# A lower bound from sets of anticommuting Pauli strings: the π and unpaired electrons of the radical cation of isodiazene

H₂N₂⁺, the radical cation of isodiazene (SMILES [NH2+]=[N-], with its heavy atoms numbered from the left). It lies in the yz plane. Bond lengths in Å: N1–N2 1.16. We keep 3 electrons in 3 atom-centred combinations of ROHF/6-31G orbitals of the doublet, and freeze the other 12. They are 1 = px(N1), 2 = px(N2), 3 = py(N2). Only the Coulomb integrals (pp|qq) and the larger exchange integrals (pq|pq) are kept, and the mean field of the others is included in h.

H = Σ h_pq E_pq + ½ Σ (pq|rs) (E_pq E_rs − δ_qr E_ps), where E_pq = a†_p↑ a_q↑ + a†_p↓ a_q↓. It is defined by these rounded integrals, in units of 5 millihartree, with h_pq = h_qp and (pq|rs) = (qp|rs) = (rs|pq). Any others are zero.
h11 = −355, h22 = −361, h33 = −354, h12 = −37
(11|11) = 148, (11|22) = 76, (11|33) = 76, (22|22) = 152, (22|33) = 128, (33|33) = 135
(23|23) = 7

Proved bounds are rounded outwards, and the gaps between them come from the printed numbers. Means, estimates and other approximate numbers below are rounded one at a time, so a list of them can miss its exact total in the last digit, and one that shows as zero may just be small. The bounds and gains that are used to compare choices come from unrounded coefficients, so a proof with rounded ones can differ from them. Choices that are combined are tuned again together, so their gains do not simply add.

The aim is to bound the lowest energy E with two up and one down electron from below, mainly by using which terms of H anticommute.

## Pauli strings

Give each spin orbital a qubit, and write a string as its 3 up qubits, a dot and its 3 down qubits. The Jordan–Wigner mapping turns an occupation into (1 − Z)/2, and a hop a†_p a_q + a†_q a_p into (XZ…ZX + YZ…ZY)/2, running from p to q. With fixed numbers of up and down electrons, exchanging X and Y in a half that has an even number of each, as all of ours do, leaves a string's mean unchanged. So we may add up the coefficients of such equivalent strings, and later use whichever of them is convenient. Then E is the mean, in the ground state, of
−684.75 + 64.5 ZII·III + 42.25 IZI·III + 43 IIZ·III + 64.5 III·ZII + 42.25 III·IZI + 43 III·IIZ + 19 ZZI·III + 19 ZIZ·III + 37 ZII·ZII + 19 ZII·IZI + 19 ZII·IIZ + 30.25 IZZ·III + 19 IZI·ZII + 38 IZI·IZI + 32 IZI·IIZ + 19 IIZ·ZII + 32 IIZ·IZI + 33.75 IIZ·IIZ + 19 III·ZZI + 19 III·ZIZ + 30.25 III·IZZ − 37 XXI·III − 37 III·XXI + 7 IXX·IXX

Each string P has P² = 1, so 1 ± P = (1 ± P)²/2 is a square. Bounding every string by itself gives E ≥ −684.75 − 765.75 = −1450.5.

## A trial state

H is small enough to diagonalize numerically, so we use the ground state and its energy to choose a short trial state, allowing up to nine configurations and 36 determinants in all. For an upper bound, mix these configurations, where |20↑⟩ means a†_1↑ a†_1↓ a†_3↑ acting on the vacuum, and so on:
φ1 = |↑↓↑⟩ − |↓↑↑⟩
φ2 = |20↑⟩
φ3 = |02↑⟩
The determinant |↑↓↑⟩ has the energy −355 − 361 − 354 + 76 + 76 + 128 = −790. By the Slater–Condon rules, the lower triangle of ⟨φi|H + 790|φj⟩ is
φ1: −7
φ2: −74, 26
φ3: −74, 0, 115
Take ψ = 10 φ1 + 9 φ2 + 4 φ3. Then ⟨ψ|H + 790|ψ⟩ = −15994 and ⟨ψ|ψ⟩ = 297, so E ≤ −790 − 15994/297 ≤ −843.85.

## Using the numbers of electrons

A term c P wastes |c| + c ⟨P⟩, which we work out, like the later slacks and sums of squares, from unrounded means. In ψ, the strings with only Z waste about 590.4, because they can't all take their best signs at once, and the others waste 16.2. But the numbers of electrons are fixed, so
M↑ = 1 + ZII·III + IZI·III + IIZ·III
M↓ = −1 + III·ZII + III·IZI + III·IIZ
are zero. So we can add ½ (M B + B M) for any B, which is the product M B without the pairs of strings that anticommute. Each string in B adds its coefficient to all its products with a single Z, so it can reduce several of them at once. We can also subtract a product (1 ± P)(1 ± P′) of commuting strings, which is a square, and wastes little if one factor nearly vanishes in ψ. We let B have a constant, each single Z and each hop with a nonzero (pq|rr), and allow every product in which P and P′ are single Z, or are ZZ that share a Z. We expect good multiples to cancel the strings whose signs are wrong for ψ, and to leave large ones with the right sign, as the next step will need those. To find the multiples, we don't use ψ, but look ahead, and tune them for a high bound together with sets of anticommuting strings of any size, with a small penalty on the products. We keep those multiples throughout, though others may suit single strings or pairs better. With multiples that were tuned numerically, together with anticommuting sets, adding
M↑ (−35.75 − 4.5 ZII·III − 14.5 IZI·III − 14.5 IIZ·III − 16.75 III·ZII − 24.75 III·IZI − 24 III·IIZ) + M↓ (−34 + 5 ZII·III − 8 IZI·III − 7.25 IIZ·III − 3.75 III·ZII − 15.25 III·IZI − 15 III·IIZ)
and subtracting
17.75(1 + ZII·III)(1 + III·ZII)
leaves the constant −771.75 and these strings.

| string | coefficient | mean in ψ |
| --- | --- | --- |
| ZII·III | 1.5 | −0.22 |
| III·ZII | −0.25 | −0.22 |
| III·IZI | −1.25 | 0.22 |
| ZII·ZII | 7.5 | −0.35 |
| ZII·IZI | −0.75 | 0.35 |
| IZZ·III | 1.25 | −0.22 |
| IZI·ZII | −5.75 | 0.35 |
| IZI·IZI | 5.25 | −0.35 |
| IIZ·ZII | −5 | 0.22 |
| IIZ·IIZ | 2.5 | −1.00 |
| III·ZIZ | 0.25 | −0.22 |
| XXI·III | −37 | 0.88 |
| III·XXI | −37 | 0.88 |
| IXX·IXX | 7 | 0.00 |

The product wastes about 3.8. Now the strings with only Z waste about 20.1 and the others 16.2, and bounding each by itself gives E ≥ −771.75 − 112.25 = −884.

## Pairs of anticommuting strings

Two strings anticommute when the number of places at which they have different letters, neither of them I, is odd. If all the strings in A = Σ c P anticommute with each other, their cross terms cancel and A² = Σ c². So for any r ≥ √(Σ c²), r + A ≥ (r + A)²/2r ≥ 0, and the whole set costs r in place of Σ |c|. We take r to be that root, rounded up. A small term x that joins a large term z then adds only about x²/2z. So we expect a string whose mean is small to do best with a partner that is large and already has the right sign. A large string can be divided among several sets, and it is best divided in proportion to the sizes of its partners.

Searching numerically through the 21 inequivalent pairs for the best bound, and then dropping any that add little, gives these.

| set | r | slack in ψ |
| --- | --- | --- |
| 1.5 ZII·III − 3.2 XXI·III | 3.54 | 0.41 |
| 7.5 ZII·ZII − 16.1 XXI·III | 17.77 | 1.07 |
| 1.25 IZZ·III − 2.7 XXI·III | 2.98 | 0.34 |
| −1.25 III·IZI − 2.6 III·XXI | 2.89 | 0.34 |
| −0.75 ZII·IZI − 1.5 III·XXI | 1.68 | 0.11 |
| −5.75 IZI·ZII − 11.8 III·XXI | 13.13 | 0.81 |
| 5.25 IZI·IZI − 10.8 III·XXI | 12.01 | 0.73 |
| −5 IIZ·ZII − 10.3 III·XXI | 11.45 | 1.34 |
| −15 XXI·III + 7 IYY·IXX | 16.56 | 3.43 |

That leaves, outside any set,
−0.25 III·ZII + 2.5 IIZ·IIZ + 0.25 III·ZIZ
whose sizes add up to 3, with a slack of about 0.50 in ψ.
Hence E ≥ −771.75 − 3.54 − 17.77 − 2.98 − 2.89 − 1.68 − 13.13 − 12.01 − 11.45 − 16.56 − 3 = −856.76.

## Larger sets

The same square shows that the means of anticommuting strings obey the uncertainty relation Σ ⟨P⟩² ≤ 1. The bound above, with its best shares, would be reached if each string had the mean −c/r of its set, or ±1 outside any set. A larger set can help only if those means break the relation. Repeat the numerical search, with sets of any size. Its result includes four larger sets. The table has the three with the largest r, and for comparison four random sets, cut to their three largest strings. The last column is what each would add alone to the pairs' bound (computed, not proved).

| source | strings | means that reach the bound | their sum of squares | the same sum in ψ | gain |
| --- | --- | --- | --- | --- | --- |
| the search | IIZ·ZII, III·XXI, IXX·IYY | 0.44, 0.90, −0.42 | 1.18 | 0.81 | 0.9 |
| the search | IZI·ZII, XXI·III, IYY·IXX | 0.44, 0.91, −0.42 | 1.19 | 0.89 | 1.3 |
| the search | III·IZI, III·XXI, IXX·IYY | 0.44, 0.90, −0.42 | 1.18 | 0.81 | 0.3 |
| random | ZII·IZI, XXI·III, IYY·IXX | 0.44, 0.91, −0.42 | 1.19 | 0.89 | 0.3 |
| random | ZII·IZI, III·XXI, IXX·IYY | 0.44, 0.90, −0.42 | 1.18 | 0.89 | 0.2 |
| random | IZI·ZII, III·XXI, IXX·IYY | 0.44, 0.90, −0.42 | 1.18 | 0.89 | 1.0 |
| random | III·ZIZ, III·XXI, IXX·IYY | −1.00, 0.90, −0.42 | 1.99 | 0.81 | 0.2 |

In full, that search gives these sets.

| set | r | slack in ψ |
| --- | --- | --- |
| 1.5 ZII·III − 3.3 XXI·III | 3.63 | 0.41 |
| 7.5 ZII·ZII − 16.7 XXI·III | 18.31 | 1.09 |
| 1.25 IZZ·III − 2.8 XXI·III | 3.07 | 0.35 |
| 5.25 IZI·IZI − 14.5 III·XXI | 15.43 | 0.92 |
| −1.25 III·IZI − 4 III·XXI + 0.8 IXX·IYY | 4.27 | 0.49 |
| −0.75 ZII·IZI − 2.4 III·XXI + 0.5 IXX·IYY | 2.57 | 0.21 |
| −5 IIZ·ZII − 16.1 III·XXI + 2.9 IXX·IYY | 17.11 | 1.92 |
| −5.75 IZI·ZII − 14.2 XXI·III + 2.8 IYY·IXX | 15.58 | 1.15 |

That leaves, outside any set,
−0.25 III·ZII + 2.5 IIZ·IIZ + 0.25 III·ZIZ
whose sizes add up to 3, with a slack of about 0.50 in ψ.
Hence E ≥ −771.75 − 3.63 − 18.31 − 3.07 − 15.43 − 4.27 − 2.57 − 17.11 − 15.58 − 3 = −854.72.

## Result

So −854.72 ≤ E ≤ −843.85 is proved for this Hamiltonian. The window is 10.87 wide (about 54 millihartree). Diagonalizing in floating point gives E ≈ −844.37, which isn't part of the proof.

# The same method for the π and unpaired electrons of the radical cation of isodiazene with its N1–N2 bond stretched to 1.35 Å

H₂N₂⁺, the radical cation of isodiazene (SMILES [NH2+]=[N-], with its heavy atoms numbered from the left), with its N1–N2 bond stretched from 1.16 to 1.35 Å. It lies in the yz plane. We keep 3 electrons in 3 atom-centred combinations of ROHF/6-31G orbitals of the doublet, and freeze the other 12. They are 1 = px(N1), 2 = px(N2), 3 = py(N2). Only the Coulomb integrals (pp|qq) and the larger exchange integrals (pq|pq) are kept, and the mean field of the others is included in h.

H = Σ h_pq E_pq + ½ Σ (pq|rs) (E_pq E_rs − δ_qr E_ps), where E_pq = a†_p↑ a_q↑ + a†_p↓ a_q↓. It is defined by these rounded integrals, in units of 5 millihartree, with h_pq = h_qp and (pq|rs) = (qp|rs) = (rs|pq). Any others are zero.
h11 = −337, h22 = −354, h33 = −354, h12 = −25
(11|11) = 142, (11|22) = 69, (11|33) = 68, (22|22) = 147, (22|33) = 131, (33|33) = 144
(23|23) = 7

The aim is to bound the lowest energy E with two up and one down electron from below, mainly by using which terms of H anticommute.

## Pauli strings

Give each spin orbital a qubit, and write a string as its 3 up qubits, a dot and its 3 down qubits. With fixed numbers of up and down electrons, exchanging X and Y in a half that has an even number of each, as all of ours do, leaves a string's mean unchanged. So we may add up the coefficients of such equivalent strings, and later use whichever of them is convenient. Then E is the mean, in the ground state, of
−672.25 + 64.5 ZII·III + 42 IZI·III + 43.25 IIZ·III + 64.5 III·ZII + 42 III·IZI + 43.25 III·IIZ + 17.25 ZZI·III + 17 ZIZ·III + 35.5 ZII·ZII + 17.25 ZII·IZI + 17 ZII·IIZ + 31 IZZ·III + 17.25 IZI·ZII + 36.75 IZI·IZI + 32.75 IZI·IIZ + 17 IIZ·ZII + 32.75 IIZ·IZI + 36 IIZ·IIZ + 17.25 III·ZZI + 17 III·ZIZ + 31 III·IZZ − 25 XXI·III − 25 III·XXI + 7 IXX·IXX

Bounding every string by itself gives E ≥ −672.25 − 729.25 = −1401.5.

## A trial state

H is small enough to diagonalize numerically, so we use the ground state and its energy to choose a short trial state, allowing up to nine configurations and 36 determinants in all. For an upper bound, mix these configurations, where |20↑⟩ means a†_1↑ a†_1↓ a†_3↑ acting on the vacuum, and so on:
φ1 = |↑↓↑⟩ − |↓↑↑⟩
φ2 = |20↑⟩
φ3 = |02↑⟩
The determinant |↑↓↑⟩ has the energy −337 − 354 − 354 + 69 + 68 + 131 = −777. By the Slater–Condon rules, the lower triangle of ⟨φi|H + 777|φj⟩ is
φ1: −7
φ2: −50, 27
φ3: −50, 0, 117
Take ψ = 10 φ1 + 8 φ2 + 3 φ3. Then ⟨ψ|H + 777|ψ⟩ = −8919 and ⟨ψ|ψ⟩ = 273, so E ≤ −777 − 8919/273 ≤ −809.67.

## Using the numbers of electrons

A term c P wastes |c| + c ⟨P⟩, which we work out, like the later slacks and sums of squares, from unrounded means. In ψ, the strings with only Z waste about 575.1, because they can't all take their best signs at once, and the others waste 16.7. But the numbers of electrons are fixed, so
M↑ = 1 + ZII·III + IZI·III + IIZ·III
M↓ = −1 + III·ZII + III·IZI + III·IIZ
are zero. So we can add ½ (M B + B M) for any B, which is the product M B without the pairs of strings that anticommute. With multiples that were tuned numerically, together with anticommuting sets, adding
M↑ (−35.5 − 1.75 ZII·III − 15.5 IZI·III − 15.25 IIZ·III − 11 III·ZII − 25.25 III·IZI − 24 III·IIZ) + M↓ (−34.75 + 7 ZII·III − 9 IZI·III − 7.5 IIZ·III − 1.5 III·ZII − 15.75 III·IZI − 15.25 III·IIZ)
and subtracting
20.5(1 + ZII·III)(1 + III·ZII) + 0.25(1 + IZZ·III)(1 + IZI·IZI)
leaves the constant −758.75 and these strings.

| string | coefficient | mean in ψ |
| --- | --- | --- |
| ZII·III | −0.25 | −0.20 |
| III·ZII | −0.25 | −0.20 |
| III·IZI | −2.25 | 0.20 |
| III·IIZ | −0.25 | 1.00 |
| ZII·ZII | 11 | −0.47 |
| ZII·IZI | −1 | 0.47 |
| IZI·ZII | −2.75 | 0.47 |
| IZI·IZI | 2.25 | −0.47 |
| IZI·IIZ | −0.25 | 0.20 |
| IIZ·ZII | −1.5 | 0.20 |
| IIZ·IZI | −0.25 | −0.20 |
| IIZ·IIZ | 4.5 | −1.00 |
| III·ZIZ | 0.25 | −0.20 |
| XXI·III | −25 | 0.81 |
| III·XXI | −25 | 0.81 |
| IXX·IXX | 7 | 0.00 |

The products waste about 2.7. Now the strings with only Z waste about 13.4 and the others 16.7, and bounding each by itself gives E ≥ −758.75 − 83.75 = −842.5.

## Pairs of anticommuting strings

Searching numerically through the 23 inequivalent pairs for the best bound, and then dropping any that add little, gives these.

| set | r | slack in ψ |
| --- | --- | --- |
| 11 ZII·ZII − 19.3 XXI·III | 22.22 | 1.55 |
| −0.25 IZI·IIZ − 0.4 XXI·III | 0.48 | 0.11 |
| −2.25 III·IZI − 3.9 III·XXI | 4.51 | 0.91 |
| −ZII·IZI − 1.8 III·XXI | 2.06 | 0.14 |
| −2.75 IZI·ZII − 4.8 III·XXI | 5.54 | 0.39 |
| 2.25 IZI·IZI − 3.9 III·XXI | 4.51 | 0.32 |
| −1.5 IIZ·ZII − 2.6 III·XXI | 3.01 | 0.61 |
| −0.25 IIZ·IZI − 0.4 III·XXI | 0.48 | 0.21 |
| 0.25 III·ZIZ − 0.4 III·XXI | 0.48 | 0.11 |
| −7.2 III·XXI + 4 IXX·IYY | 8.24 | 2.44 |
| −5.3 XXI·III + 3 IYY·IXX | 6.1 | 1.83 |

That leaves, outside any set,
−0.25 ZII·III − 0.25 III·ZII − 0.25 III·IIZ + 4.5 IIZ·IIZ
whose sizes add up to 5.25, with a slack of about 0.60 in ψ.
Hence E ≥ −758.75 − 22.22 − 0.48 − 4.51 − 2.06 − 5.54 − 4.51 − 3.01 − 0.48 − 0.48 − 8.24 − 6.1 − 5.25 = −821.63.

## Larger sets

Repeat the numerical search, with sets of any size. Its result includes four larger sets. The table has the three with the largest r, and for comparison four random sets, cut to their three largest strings. The last column is what each would add alone to the pairs' bound (computed, not proved).

| source | strings | means that reach the bound | their sum of squares | the same sum in ψ | gain |
| --- | --- | --- | --- | --- | --- |
| the search | IZI·ZII, III·XXI, IXX·IYY | 0.50, 0.87, −0.50 | 1.25 | 0.87 | 1.0 |
| the search | III·IZI, III·XXI, IXX·IYY | 0.50, 0.87, −0.50 | 1.25 | 0.69 | 0.9 |
| the search | IIZ·ZII, III·XXI, IXX·IYY | 0.50, 0.87, −0.50 | 1.25 | 0.69 | 0.6 |
| random | ZII·IZI, XXI·III, IYY·IXX | 0.50, 0.87, −0.50 | 1.25 | 0.87 | 0.4 |
| random | ZII·IZI, III·XXI, IXX·IYY | 0.50, 0.87, −0.50 | 1.25 | 0.87 | 0.4 |
| random | IZI·ZII, XXI·III, IYY·IXX | 0.50, 0.87, −0.50 | 1.25 | 0.87 | 0.7 |
| random | III·ZIZ, III·XXI, IXX·IYY | −0.50, 0.87, −0.50 | 1.25 | 0.69 | 0.1 |

In full, that search gives these sets.

| set | r | slack in ψ |
| --- | --- | --- |
| 9.6 ZII·ZII − 19.9 XXI·III | 22.1 | 1.60 |
| 2.25 IZI·IZI − 4.6 XXI·III | 5.13 | 0.38 |
| −0.25 IZI·IIZ − 0.5 XXI·III | 0.56 | 0.11 |
| −0.25 III·ZII − 0.5 III·XXI | 0.56 | 0.21 |
| 1.4 ZII·ZII − 2.8 III·XXI | 3.14 | 0.23 |
| −0.25 IIZ·IZI − 0.5 III·XXI | 0.56 | 0.21 |
| −2.25 III·IZI − 6.3 III·XXI + 2.1 IXX·IYY | 7.02 | 1.49 |
| −ZII·IZI − 2.8 III·XXI + 0.9 IXX·IYY | 3.11 | 0.39 |
| −2.75 IZI·ZII − 7.9 III·XXI + 2.6 IXX·IYY | 8.76 | 1.11 |
| −1.5 IIZ·ZII − 4.2 III·XXI + 1.4 IXX·IYY | 4.68 | 0.99 |

That leaves, outside any set,
−0.25 ZII·III − 0.25 III·IIZ + 4.5 IIZ·IIZ + 0.25 III·ZIZ
whose sizes add up to 5.25, with a slack of about 0.50 in ψ.
Hence E ≥ −758.75 − 22.1 − 5.13 − 0.56 − 0.56 − 3.14 − 0.56 − 7.02 − 3.11 − 8.76 − 4.68 − 5.25 = −819.62.

## Result

So −819.62 ≤ E ≤ −809.67 is proved for this Hamiltonian. The window is 9.95 wide (about 50 millihartree). Diagonalizing in floating point gives E ≈ −810.47, which isn't part of the proof.

# The same method for the π and unpaired electrons of the radical cation of isodiazene with its N1–N2 bond stretched to 2.65 Å

H₂N₂⁺, the radical cation of isodiazene (SMILES [NH2+]=[N-], with its heavy atoms numbered from the left), with its N1–N2 bond stretched from 1.16 to 2.65 Å. It lies in the yz plane. We keep 3 electrons in 3 atom-centred combinations of ROHF/6-31G orbitals of the doublet, and freeze the other 12. They are 1 = px(N1), 2 = px(N2), 3 = py(N2). Only the Coulomb integrals (pp|qq) and the larger exchange integrals (pq|pq) are kept, and the mean field of the others is included in h.

H = Σ h_pq E_pq + ½ Σ (pq|rs) (E_pq E_rs − δ_qr E_ps), where E_pq = a†_p↑ a_q↑ + a†_p↓ a_q↓. It is defined by these rounded integrals, in units of 5 millihartree, with h_pq = h_qp and (pq|rs) = (qp|rs) = (rs|pq). Any others are zero.
h11 = −266, h22 = −319, h33 = −325, h12 = −2
(11|11) = 134, (11|22) = 39, (11|33) = 39, (22|22) = 141, (22|33) = 133, (33|33) = 155
(23|23) = 7

The aim is to bound the lowest energy E with two up and one down electron from below, mainly by using which terms of H anticommute.

## Pauli strings

Give each spin orbital a qubit, and write a string as its 3 up qubits, a dot and its 3 down qubits. With fixed numbers of up and down electrons, exchanging X and Y in a half that has an even number of each, as all of ours do, leaves a string's mean unchanged. So we may add up the coefficients of such equivalent strings, and later use whichever of them is convenient. Then E is the mean, in the ground state, of
−595 + 60.5 ZII·III + 40 IZI·III + 39.5 IIZ·III + 60.5 III·ZII + 40 III·IZI + 39.5 III·IIZ + 9.75 ZZI·III + 9.75 ZIZ·III + 33.5 ZII·ZII + 9.75 ZII·IZI + 9.75 ZII·IIZ + 31.5 IZZ·III + 9.75 IZI·ZII + 35.25 IZI·IZI + 33.25 IZI·IIZ + 9.75 IIZ·ZII + 33.25 IIZ·IZI + 38.75 IIZ·IIZ + 9.75 III·ZZI + 9.75 III·ZIZ + 31.5 III·IZZ − 2 XXI·III − 2 III·XXI + 7 IXX·IXX

Bounding every string by itself gives E ≥ −595 − 606 = −1201.

## A trial state

H is small enough to diagonalize numerically, so we use the ground state and its energy to choose a short trial state, allowing up to nine configurations and 36 determinants in all. For an upper bound, mix these configurations, where |20↑⟩ means a†_1↑ a†_1↓ a†_3↑ acting on the vacuum, and so on:
φ1 = |↑↑↓⟩ + |↑↓↑⟩ − 2|↓↑↑⟩
φ2 = |20↑⟩
The determinant |↑↑↓⟩ has the energy −266 − 319 − 325 + 39 + 39 + 133 = −699. By the Slater–Condon rules, the lower triangle of ⟨φi|H + 699|φj⟩ is
φ1: −42
φ2: −6, 54
Take ψ = 10 φ1 + φ2. Then ⟨ψ|H + 699|ψ⟩ = −4266 and ⟨ψ|ψ⟩ = 601, so E ≤ −699 − 4266/601 ≤ −706.09.

## Using the numbers of electrons

A term c P wastes |c| + c ⟨P⟩, which we work out, like the later slacks and sums of squares, from unrounded means. In ψ, the strings with only Z waste about 486.4, because they can't all take their best signs at once, and the others waste 8.5. But the numbers of electrons are fixed, so
M↑ = 1 + ZII·III + IZI·III + IIZ·III
M↓ = −1 + III·ZII + III·IZI + III·IIZ
are zero. So we can add ½ (M B + B M) for any B, which is the product M B without the pairs of strings that anticommute. With multiples that were tuned numerically, together with anticommuting sets, adding
M↑ (−38 + 2.5 ZII·III − 12.25 IZI·III − 12.25 IIZ·III − 9.5 III·ZII − 22.75 III·IZI − 22.75 III·IIZ) + M↓ (−33 + 13 ZII·III − 10.5 IZI·III − 10.5 IIZ·III + 6 III·ZII − 15.75 III·IZI − 15.75 III·IIZ)
and subtracting
12(1 + ZII·III)(1 + III·ZII) + 0.5(1 − IIZ·III)(1 − III·IIZ) + 6.75(1 + IZZ·III)(1 − IZI·ZII)
leaves the constant −666.75 and these strings.

| string | coefficient | mean in ψ |
| --- | --- | --- |
| IZI·III | 0.25 | −0.66 |
| IIZ·III | 0.25 | −0.67 |
| ZII·ZII | 25 | −1.00 |
| IZZ·III | 0.25 | 0.33 |
| IZI·ZII | −3.5 | 0.66 |
| IZI·IZI | 2 | −1.00 |
| IIZ·ZII | −3.5 | 0.67 |
| IIZ·IIZ | 5 | −1.00 |
| XXI·III | −2 | 0.07 |
| III·XXI | −2 | 0.03 |
| IXX·IXX | 7 | −0.33 |

The products waste about 0.0. Now the strings with only Z waste about 2.9 and the others 8.5, and bounding each by itself gives E ≥ −666.75 − 50.75 = −717.5.

## Pairs of anticommuting strings

Searching numerically through the 15 inequivalent pairs for the best bound, and then dropping any that add little, gives these.

| set | r | slack in ψ |
| --- | --- | --- |
| 12.5 ZII·ZII − 2 XXI·III | 12.66 | 0.07 |
| 12.5 ZII·ZII − 2 III·XXI | 12.66 | 0.14 |
| 0.25 IIZ·III + 0.2 IXX·IXX | 0.33 | 0.10 |
| −3.5 IIZ·ZII + 3.4 IXX·IYY | 4.88 | 1.41 |
| −3.5 IZI·ZII + 3.4 IYY·IXX | 4.88 | 1.42 |

That leaves, outside any set,
0.25 IZI·III + 0.25 IZZ·III + 2 IZI·IZI + 5 IIZ·IIZ
whose sizes add up to 7.5, with a slack of about 0.42 in ψ.
Hence E ≥ −666.75 − 12.66 − 12.66 − 0.33 − 4.88 − 4.88 − 7.5 = −709.66.

Repeating the numerical search, with sets of any size, and rounding the shares gives a bound of about −709.59 (computed, not proved). That closes no more than about a tenth of the gap to the upper bound, so we keep the pairs.

## Result

So −709.66 ≤ E ≤ −706.09 is proved for this Hamiltonian. The window is 3.57 wide (about 18 millihartree). Diagonalizing in floating point gives E ≈ −706.14, which isn't part of the proof.